Building the Kantorovich potential of three electrons on 10 sites of a square lattice

A finite lattice model has three electrons, at most one per site. The sites are A (0,0), B (1,0), C (2,0), D (3,0), E (0,1), F (1,1), G (2,1), H (1,2), J (2,2), K (2,3):

  A B C D
  E F G
    H J
      K

The Coulomb pair energy 60/r is rounded to w = 60, 42, 30, 27, 21, 20, 19, 17 at squared distances r² = 1, 2, 4, 5, 8, 9, 10, 13. The mean occupations are ρ = A 0.2, B 0.3, C 0.3, D 0.3, E 0.2, F 0.3, G 0.6, H 0.3, J 0.3, K 0.2. A plan is a mixture of configurations (lists of occupied sites) with these means, and V is the least mean repulsion of any plan. No quantum state with these occupations has less.

The pair energies are
   B  C  D  E  F  G  H  J  K
A 60 30 20 60 42 27 27 21 17
B    60 30 42 60 42 30 27 19
C       60 27 42 60 27 30 20
D          19 27 42 21 27 19
E             60 30 42 27 21
F                60 60 42 27
G                   42 60 30
H                      60 42
J                         60

Given any potential u on the sites, call a configuration's repulsion minus its sum of u its net energy. If c is the lowest of the 120 net energies, averaging gives V ≥ c + Σ u_i ρ_i. Start from the Fermi–Amaldi potential, 2/3 of Σ_{j≠i} w_ij ρ_j, rounded: u = A 61, B 74, C 78, D 58, E 66, F 87, G 73, H 71, J 76, K 54. The lowest is CEJ, with c = 84 − 78 − 66 − 76 = −136, so V ≥ −136 + 213.2 = 77.2.

If every lowest configuration has at most k electrons in a set S, but ρ(S) > k, raising u on S by δ gains δ(ρ(S) − k), until a fuller configuration ties. Each step scans many sets for an S with a large gain. It lists the configurations that are lowest, then one that ties with them soonest and its present net energy. A site written twice counts double, and is raised by 2δ.
1. S = G has ρ = 0.6 but gets none from CEJ. AGK has 1 there, at 74 − 61 − 73 − 54 = −114, so δ = 22. Now u = (61, 74, 78, 58, 66, 87, 95, 71, 76, 54), c = −136, V ≥ 90.4.
2. S = BDFH has ρ = 1.2 but gets none from AGK, CEJ. BGK has 1 there, at 91 − 74 − 95 − 54 = −132, so δ = 4. Now u = (61, 78, 78, 62, 66, 91, 95, 75, 76, 54), c = −136, V ≥ 95.2.
3. S = CDFG has ρ = 1.5 but gets 1 from AGK, BGK, CEJ. CFK has 2 there, at 89 − 78 − 91 − 54 = −134, so δ = 2. Now u = (61, 78, 80, 64, 66, 93, 97, 75, 76, 54), c = −138, V ≥ 96.2.
4. S = BCDEFGH has ρ = 2.3 but gets at most 2 from AGK, BGK, CEJ, CFK, DFK. BDH has 3 there, at 81 − 78 − 64 − 75 = −136, so δ = 2. Now u = (61, 80, 82, 66, 68, 95, 99, 77, 76, 54), c = −142, V ≥ 96.8.
5. S = AFGJ has ρ = 1.4 but gets at most 1 from BDH, BGH, BGK, CEJ, CFK, DEG, DFK. AGH has 2 there, at 96 − 61 − 99 − 77 = −141, so δ = 1. Now u = (62, 80, 82, 66, 68, 96, 100, 77, 77, 54), c = −143, V ≥ 97.2.
6. S = ABCD has ρ = 1.1 but gets 1 from AGH, BGH, BGK, CEJ, CFK, DEG, DFJ, DFK. BDH has 2 there, at 81 − 80 − 66 − 77 = −142, so δ = 1. Now u = (63, 81, 83, 67, 68, 96, 100, 77, 77, 54), c = −144, V ≥ 97.3.
7. S = ABCCDFGGJ has ρ = 3.2 but gets at most 3 from AGH, BDH, BGH, BGK, CEJ, CFK, DEG, DFJ, DFK. ACJ has 4 there, at 81 − 63 − 83 − 77 = −142, so δ = 2. Now u = (65, 83, 87, 69, 68, 98, 104, 77, 79, 54), c = −150, V ≥ 97.7.

The lowest configurations can now be mixed into ρ, and such a plan attains the bound:
probability | configuration | repulsion | sum of u
0.2 | BGH | 42 + 30 + 42 = 114 | 264
0.2 | DEG | 19 + 42 + 30 = 91 | 241
0.1 | ACJ | 30 + 21 + 30 = 81 | 231
0.1 | AGH | 27 + 27 + 42 = 96 | 246
0.1 | BGK | 42 + 19 + 30 = 91 | 241
0.1 | CFJ | 42 + 30 + 42 = 114 | 264
0.1 | CFK | 42 + 20 + 27 = 89 | 239
0.1 | DFJ | 27 + 27 + 42 = 96 | 246
Hence V = 0.2·114 + 0.2·91 + 0.1·81 + 0.1·96 + 0.1·91 + 0.1·114 + 0.1·89 + 0.1·96 = 97.7, which is 62.25 below the mean field, Σ_{i<j} w_ij ρ_i ρ_j = 159.95. Relative to that 62.25, the gap was 33% initially, 4.0% after step 2, 1.4% after step 4 and 0.64% after step 6.

Other starting points would have given:
trial potential | u, rounded | lowest | V ≥ | gap
zero | 0, 0, 0, 0, 0, 0, 0, 0, 0, 0 | ADK | 56 | 67%
the Hartree potential Σ_{j≠i} w_ij ρ_j | 92, 112, 117, 86, 99, 131, 109, 107, 113, 82 | CFJ | 72.8 | 40%
the potential of ρ less the one unit of charge nearest the site (its own first) | 49, 70, 75, 52, 57, 89, 85, 67, 71, 45 | CFJ | 87.4 | 17%